Nine impenetrable particles of unequal masses

Point particles of masses 6, 1, 6, 4, 6, 6, 1, 6 and 6 keep that order in a hard box of length 1. H = −Σ(1/mᵢ)∂ᵢ², and ψ vanishes at every contact, so this is a billiard in a 9-simplex. Bound its ground energy E, in units of π².

Bounds are rounded outwards (lower ones down, upper ones up). Percentages come from the printed bounds.

Equal masses m are free fermions with E = 285/m, and adding mass lowers E, so 95/2 ≤ E ≤ 285.

Let s₀, …, s₉ be the gaps. Their product φ is positive, and its local energy Hφ/φ, whose minimum is a lower bound (Barta), is 1/(3s₀s₁) + 2/(s₁s₂) + 1/(3s₂s₃) + 1/(2s₃s₄) + 1/(3s₄s₅) + 1/(3s₅s₆) + 2/(s₆s₇) + 1/(3s₇s₈) + 1/(3s₈s₉). Apply AM–GM with the weights (4, 8, 2, 4, 3, 2, 8, 2, 5)/38. The resulting monomial is least at s = (4, 12, 10, 6, 7, 5, 10, 10, 7, 5)/76, so π²E ≥ 8×38³/(4⁴·5¹⁰·6⁶·7¹⁴·8¹⁶·10³⁰·12¹⁸·16⁴·18³·24⁴·30⁵)^(1/38), or E ≥ 52.50.

Dropping the kinetic energy of every (k + 1)-th particle turns it into a wall that may stand anywhere. A block between walls costs e/length², and by Hölder the blocks together cost at least (Σ∛e)³. Unequal blocks are triangles and tetrahedra, certified by finite elements. Their e and all cube roots are rounded down.

k | frozen particles | blocks' masses and e | cost
1 | 1, 3, 5, 7, 9 | (1) 1; (4) 1/4; (6) 1/6; (6) 1/6 | (1 + 0.629 + 0.550 + 0.550)³ ≥ 20.32
1 | 2, 4, 6, 8 | (6) 1/6; (6) 1/6; (6) 1/6; (1) 1; (6) 1/6 | (0.550 + 0.550 + 0.550 + 1 + 0.550)³ ≥ 32.76
2 | 1, 4, 7 | (1, 6) 2.475; (6, 6) 5/6; (6, 6) 5/6 | (1.352 + 0.941 + 0.941)³ ≥ 33.82
2 | 2, 5, 8 | (6) 1/6; (6, 4) 1.031; (6, 1) 2.475; (6) 1/6 | (0.550 + 1.010 + 1.352 + 0.550)³ ≥ 41.49
2 | 3, 6, 9 | (6, 1) 2.475; (4, 6) 1.031; (1, 6) 2.475 | (1.352 + 1.010 + 1.352)³ ≥ 51.23
3 | 1, 5, 9 | (1, 6, 4) 5.857; (6, 1, 6) 4.941 | (1.802 + 1.703)³ ≥ 43.05
3 | 2, 6 | (6) 1/6; (6, 4, 6) 2.662; (1, 6, 6) 5.220 | (0.550 + 1.385 + 1.734)³ ≥ 49.39
3 | 3, 7 | (6, 1) 2.475; (4, 6, 6) 2.713; (6, 6) 5/6 | (1.352 + 1.394 + 0.941)³ ≥ 50.12
3 | 4, 8 | (6, 1, 6) 4.941; (6, 6, 1) 5.220; (6) 1/6 | (1.703 + 1.734 + 0.550)³ ≥ 63.37

Each particle moves in k of its k + 1 rows, so E ≥ 20.32 + 32.76 ≥ 53.08, E ≥ (33.82 + 41.49 + 51.23)/2 ≥ 63.27 and E ≥ (43.05 + 49.39 + 50.12 + 63.37)/3 ≥ 68.64. From above, try Πsᵃ, with a power a for each gap.

gap | adjacent Σ1/m | a | Σ(1/m)/(2a − 1) | mean s
s₀ | 1/6 | 1 | 1/6 | 3/38 = 0.079
s₁ | 1/6 + 1 = 7/6 | 7/4 | 7/15 | 4.5/38 = 0.118
s₂ | 1 + 1/6 = 7/6 | 7/4 | 7/15 | 4.5/38 = 0.118
s₃ | 1/6 + 1/4 = 5/12 | 5/4 | 5/18 | 3.5/38 = 0.092
s₄ | 1/4 + 1/6 = 5/12 | 5/4 | 5/18 | 3.5/38 = 0.092
s₅ | 1/6 + 1/6 = 1/3 | 5/4 | 2/9 | 3.5/38 = 0.092
s₆ | 1/6 + 1 = 7/6 | 7/4 | 7/15 | 4.5/38 = 0.118
s₇ | 1 + 1/6 = 7/6 | 7/4 | 7/15 | 4.5/38 = 0.118
s₈ | 1/6 + 1/6 = 1/3 | 5/4 | 2/9 | 3.5/38 = 0.092
s₉ | 1/6 | 1 | 1/6 | 3/38 = 0.079

With Σ(2a + 1) = 38 and the fourth column's sum, Dirichlet's integral gives π²E ≤ 37×36×(16/5)/4. A polynomial factor improves on it:

degree | terms | E ≤ | excess over 68.64 | time
0 | 1 | 108.0 | 57% | 10 ms
1 | 10 | 105.0 | 53% | 9 ms
2 | 55 | 96.25 | 40% | 20 ms
3 | 220 | 93.64 | 36% | 0.1 s

So 68.64 ≤ E ≤ 93.64, where the lower bound is that of k = 3. The last trial state has the mean gaps (0.070, 0.127, 0.127, 0.091, 0.091, 0.086, 0.127, 0.127, 0.085, 0.069).